The total spin of the ground state of a Heisenberg magnet on a graph of six sites and twelve bonds

Site i has spin sᵢ and spin vector Sᵢ (ħ = 1). How large can the total spin of a ground state be, and how much does a larger spin cost?
  (a) H = S₁·S₂ + 4S₁·S₃ + S₁·S₄ + 4S₂·S₃ + 4S₂·S₄ + 4S₂·S₅ + S₂·S₆ + 4S₃·S₄ + S₃·S₅ + S₃·S₆ + S₄·S₅ + 4S₄·S₆, with all spins 1/2
  (b) H = S₁·S₂ + S₁·S₃ + S₁·S₄ + S₂·S₃ + S₂·S₄ + S₂·S₅ + S₂·S₆ + S₃·S₄ + S₃·S₅ + S₃·S₆ + S₄·S₅ + S₄·S₆, with all spins 1/2

Bounds are rounded outwards (lower ones down, upper ones up). Percentages come from the rounded numbers as printed.

(a) First take 5a − b, where a = (1,3)(2,5)(4,6), b = (1,2)(3,6)(4,5) are products of singlets (↑↓ − ↓↑)/√2. Between two of them, Sᵢ·Sⱼ is −3/4 or 3/4 times the overlap if their bonds link i to j in an odd or even number of steps, and otherwise 0. So
  ⟨a|H|a⟩ = (3/4)(−4 − 4 − 4) = −9
  ⟨a|b⟩ = 1/4, ⟨a|H|b⟩ = (3/16)(−1 − 4 − 1 + 4 + 4 − 4 − 1 + 4 − 1 − 1 − 1 − 4) = −9/8
  ⟨b|H|b⟩ = (3/4)(−1 − 1 − 1) = −9/4
and ⟨H⟩ = [25·(−9) − 10·(−9/8) − 9/4]/[25 − 10·(1/4) + 1] = −432/47 ≤ −9.1914.

Over all pairs of a group with total spin S, Σ Sᵢ·Sⱼ = [S(S+1) − Σ sᵢ(sᵢ+1)]/2. Two groups of sites whose spins add up to p and q have, at total spin S, a scalar product of at least [S(S+1) − p(p+1) − q(q+1)]/2. When a block's field μ equals one of its allowed values of S, S(S+1)/2 − μS is least there. A multiplet of spin 1 or more has a member with Σᵢ Sᵢᶻ ≥ 1. On it, write H as the sum of the left sides in
  2[S₁·S₃ − (S₁ + S₃)ᶻ] ≥ 2[(2 − 2·(3/4))/2 − 1] = −3/2
  2[S₂·S₅ − (S₂ + S₅)ᶻ] ≥ −3/2
  2[S₄·S₆ − (S₄ + S₆)ᶻ] ≥ −3/2
  S₁·S₂ + S₁·S₃ + S₂·S₃ ≥ (3/4 − 3·(3/4))/2 = −3/4
  S₁·S₃ + S₁·S₄ + S₃·S₄ ≥ −3/4
  2[S₂·S₃ + S₂·S₄ + S₃·S₄] ≥ 2(3/4 − 3·(3/4))/2 = −3/2
  S₂·S₃ + S₂·S₅ + S₃·S₅ ≥ −3/4
  S₂·S₄ + S₂·S₅ + S₄·S₅ ≥ −3/4
  S₂·S₄ + S₂·S₆ + S₄·S₆ ≥ −3/4
  S₃·S₄ + S₃·S₆ + S₄·S₆ ≥ −3/4
  2Σᵢ Sᵢᶻ ≥ 2
The shared terms add up: 2 + 1 + 1 = 4 for S₁·S₃, S₂·S₅, S₄·S₆, S₂·S₄; −2 + 2 = 0 for S₁ᶻ, S₃ᶻ, S₂ᶻ, S₅ᶻ, S₄ᶻ, S₆ᶻ; 1 + 2 + 1 = 4 for S₂·S₃, S₃·S₄. So its energy is at least −17/2 = −8.5.

Every ground state therefore has spin 0, and reaching spin 1 costs at least −17/2 + 432/47 = 65/94 ≥ 0.6914. Numerically (uncertified) the two energies are −9.354 and −6.765, so that is 27% of the true cost.

(b) First take the state with
  S₂ + S₃ + S₄ (spin 3/2) and S₁ + S₅ + S₆ (spin 3/2) coupled to spin 0, with scalar product −15/4
In a group of sites at its largest spin p, Sᵢ acts as sᵢ/p times the group's spin, and an inner bond gives sᵢsⱼ. This gives ⟨H⟩ = −5/12 − 5/12 − 5/12 + 1/4 + 1/4 − 5/12 − 5/12 + 1/4 − 5/12 − 5/12 − 5/12 − 5/12 = −3.

A multiplet of spin 1 or more has a member with Σᵢ Sᵢᶻ ≥ 1. On it, write H as the sum of the left sides in
  (2/39)[S₂·(S₁ + S₅ + S₆) − 2(S₁ + S₂ + S₅ + S₆)ᶻ] ≥ (2/39)[(6 − 3/4 − 15/4)/2 − 4] = −1/6
  (2/39)[S₃·(S₁ + S₅ + S₆) − 2(S₁ + S₃ + S₅ + S₆)ᶻ] ≥ −1/6
  (2/39)[S₄·(S₁ + S₅ + S₆) − 2(S₁ + S₄ + S₅ + S₆)ᶻ] ≥ −1/6
  (4/13)[(S₂ + S₃)·(S₁ + S₅ + S₆) − (3/2)(S₁ + S₂ + S₃ + S₅ + S₆)ᶻ] ≥ (4/13)[(15/4 − 2 − 15/4)/2 − 9/4] = −1
  (4/13)[(S₂ + S₄)·(S₁ + S₅ + S₆) − (3/2)(S₁ + S₂ + S₄ + S₅ + S₆)ᶻ] ≥ −1
  (4/13)[(S₃ + S₄)·(S₁ + S₅ + S₆) − (3/2)(S₁ + S₃ + S₄ + S₅ + S₆)ᶻ] ≥ −1
  (1/3)[S₁·S₂ + S₁·S₃ + S₁·S₄ + S₂·S₃ + S₂·S₄ + S₃·S₄ − (S₁ + S₂ + S₃ + S₄)ᶻ] ≥ (1/3)[(2 − 4·(3/4))/2 − 1] = −1/2
  (1/3)[S₂·S₃ + S₂·S₄ + S₂·S₅ + S₃·S₄ + S₃·S₅ + S₄·S₅ − (S₂ + S₃ + S₄ + S₅)ᶻ] ≥ −1/2
  (1/3)[S₂·S₃ + S₂·S₄ + S₂·S₆ + S₃·S₄ + S₃·S₆ + S₄·S₆ − (S₂ + S₃ + S₄ + S₆)ᶻ] ≥ −1/2
  (79/39)Σᵢ Sᵢᶻ ≥ 79/39
Here 2/39 + 4/13 + 4/13 + 1/3 = 1 for S₁·S₂, S₂·S₅, S₂·S₆, S₁·S₃, S₃·S₅, S₃·S₆, S₁·S₄, S₄·S₅, S₄·S₆; −(2/39)·2 − (4/13)·(3/2) − (4/13)·(3/2) − 1/3 − 1/3 − 1/3 + 79/39 = 0 for S₂ᶻ, S₃ᶻ, S₄ᶻ; −(2/39)·2 − (2/39)·2 − (2/39)·2 − (4/13)·(3/2) − (4/13)·(3/2) − (4/13)·(3/2) − 1/3 + 79/39 = 0 for S₁ᶻ, S₅ᶻ, S₆ᶻ; 1/3 + 1/3 + 1/3 = 1 for S₂·S₃, S₂·S₄, S₃·S₄. So its energy is at least −116/39 ≥ −2.9744.

Every ground state therefore has spin 0, and reaching spin 1 costs at least −116/39 + 3 = 1/39 ≥ 0.0256. Numerically the two energies are −3.000 and −2.000, so that is 2.6% of the true cost.